²⁰³Pb in the i13/2–p3/2–f5/2–p1/2 shell model with a surface delta force, spin 1/2

²⁰³Pb is modelled as 21 neutrons outside an inert ¹⁸²Pb core, in the finite basis of the orbits 0i13/2, 2p3/2, 1f5/2 and 2p1/2 at ε = 0, 0.7, 1 and 1.6 MeV. They interact only through the surface delta force −4πA δ(Ω₁₂), with all radial integrals set to 1 and A = 0.15 MeV. Bound E, the lowest of the 89 levels with spin I = 1/2 and either parity.

Bounds are rounded outwards (lower ones down, upper ones up). Gaps come from the printed numbers.

Some diagonal elements of the interaction V, in MeV:
p3/2–p3/2, J = 0, 2: −0.30, −0.06
p3/2–f5/2, J = 1…4: 0, −0.05, 0, −0.17
p3/2–p1/2, J = 1, 2: 0, −0.12
f5/2–f5/2, J = 0, 2, 4: −0.45, −0.10, −0.04
f5/2–p1/2, J = 2, 3: −0.18, 0
p1/2–p1/2, J = 0: −0.15
Between J = 0 pairs in i13/2, p3/2, f5/2, p1/2, V ≈ [−1.05, −0.56, −0.69, −0.40; −0.56, −0.30, −0.37, −0.21; −0.69, −0.37, −0.45, −0.26; −0.40, −0.21, −0.26, −0.15].

Average over all determinants of (i13/2)¹⁴ (p3/2)⁴ (f5/2)³. Pair counts times means of the unrounded V are 91·(−0.0808) for i13/2–i13/2, 56·(−0.0750) for i13/2–p3/2, 42·(−0.0750) for i13/2–f5/2, 6·(−0.1000) for p3/2–p3/2, 12·(−0.0750) for p3/2–f5/2 and 3·(−0.0900) for f5/2–f5/2. With Σε = 5.8, this centroid, taken without regard to spin, is −10.67.

H is the sum over 210 pairs of V + (ε₁ + ε₂)/20, whose lowest eigenvalues are at least −1.906 (J = 0⁺), −0.705 (J = 2⁺), −0.307 (J = 4⁺) and −0.272 (J = 5⁻). So E ≥ 210·(−1.906) ≥ −400.26. By Sasaki's bound one pair state holds at most (21 − 1)/2 = 10 pairs, so filling the multiplets gives E ≥ 10·(−1.906) + 50·(−0.705) + 90·(−0.307) + 60·(−0.272) ≥ −98.26.

Minimizing ⟨H⟩ over two-body density matrices that obey necessary conditions gives a lower bound. Coupled to good angular momentum, the matrix has 67 entries, with ⟨I²⟩ = 3/4. D, Q and G require ⟨O†O⟩ ≥ 0 for O = aa, a†a† and a†a, and T1 and T2 require ⟨O†O + OO†⟩ ≥ 0 for a†a†a† and a†a†a, in blocks labelled by the rank and parity of O. Where a row's optimum clearly violates a block not yet imposed, one is named.
conditions | blocks, largest size | E ≥ | gap | violated eigenvalue | time
D | 15, 6 | −242.01 | 31162% | G(1⁺): −20 | 40 ms
DQ | 30, 6 | −20.66 | 1250% | G(1⁺): −1.7 | 60 ms
DG | 35, 9 | −12.49 | 146% | Q(0⁺): −0.51 | 90 ms
DQG | 50, 9 | −12.27 | 116% | T2(5/2⁻): −0.030 | 0.1 s
+T1 | 80, 16 | −12.27 | 116% | T2(5/2⁻): −0.030 | 0.3 s
+T2 | 115, 50 | −12.24 | 112% | – | 2 s
From above, diagonalization in the better parity sector (2,046 states, 2 s) gives −11.41. So −12.24 ≤ E ≤ −11.41 MeV, with the lower bound from the +T2 row, whose own certificate isn't printed. Gaps to that upper bound are shares of 0.74 MeV, the trial state's gain below the centroid.

In the trial state, the DQG certificate's squares make up its gap of 0.86 MeV (G 97%, Q 3%). Of its 20 G blocks, these matter most. Listed, from unrounded values, are the lowest eigenvalue at the DQ optimum, the MeV lost if the block is dropped, its squares' value in the trial state, and the main transitions in its leading square.
block | eigenvalue | loss | value | transitions
(1⁺) | −1.72 | 0.94 | 0.21 | 52% i13/2→i13/2, 29% f5/2→f5/2, 10% p1/2→p1/2
(3⁺) | −1.05 | 0.28 | 0.14 | 98% i13/2→i13/2
(2⁺) | −1.06 | 0.016 | 0.32 | 52% p1/2→f5/2, 30% p1/2→p3/2, 7% f5/2→p1/2
(4⁻) | −0.25 | 0.0083 | 0.004 | 89% f5/2→i13/2, 11% i13/2→f5/2
(5⁺) | −0.68 | 0.0062 | 0.001 | 99% i13/2→i13/2
(5⁻) | −0.25 | 0.0059 | 0.003 | 51% p3/2→i13/2, 28% f5/2→i13/2, 17% i13/2→p3/2
(7⁻) | −0.36 | 0.0050 | 0.08 | 72% p1/2→i13/2, 20% f5/2→i13/2

The orbits' occupations (uncertified), and the number of pairs in the fullest J = 0 state:
optimum | i13/2 | p3/2 | f5/2 | p1/2 | pairs
DQ | 12.42 | 3.09 | 4.63 | 0.86 | 8.61
DQG | 13.28 | 3.39 | 3.90 | 0.43 | 2.23
+T1 | 13.28 | 3.39 | 3.90 | 0.43 | 2.23
+T2 | 13.30 | 3.35 | 3.92 | 0.43 | 2.22
diagonalization | 13.31 | 3.29 | 3.40 | 1.00 | 2.11

With ⟨H⟩ ≤ −11.41 added, the last rung proves that the lowest state has, on average, 11.71 to 14.00 nucleons in i13/2, 1.58 to 4.00 in p3/2, 2.12 to 5.66 in f5/2 and 0.00 to 1.82 in p1/2.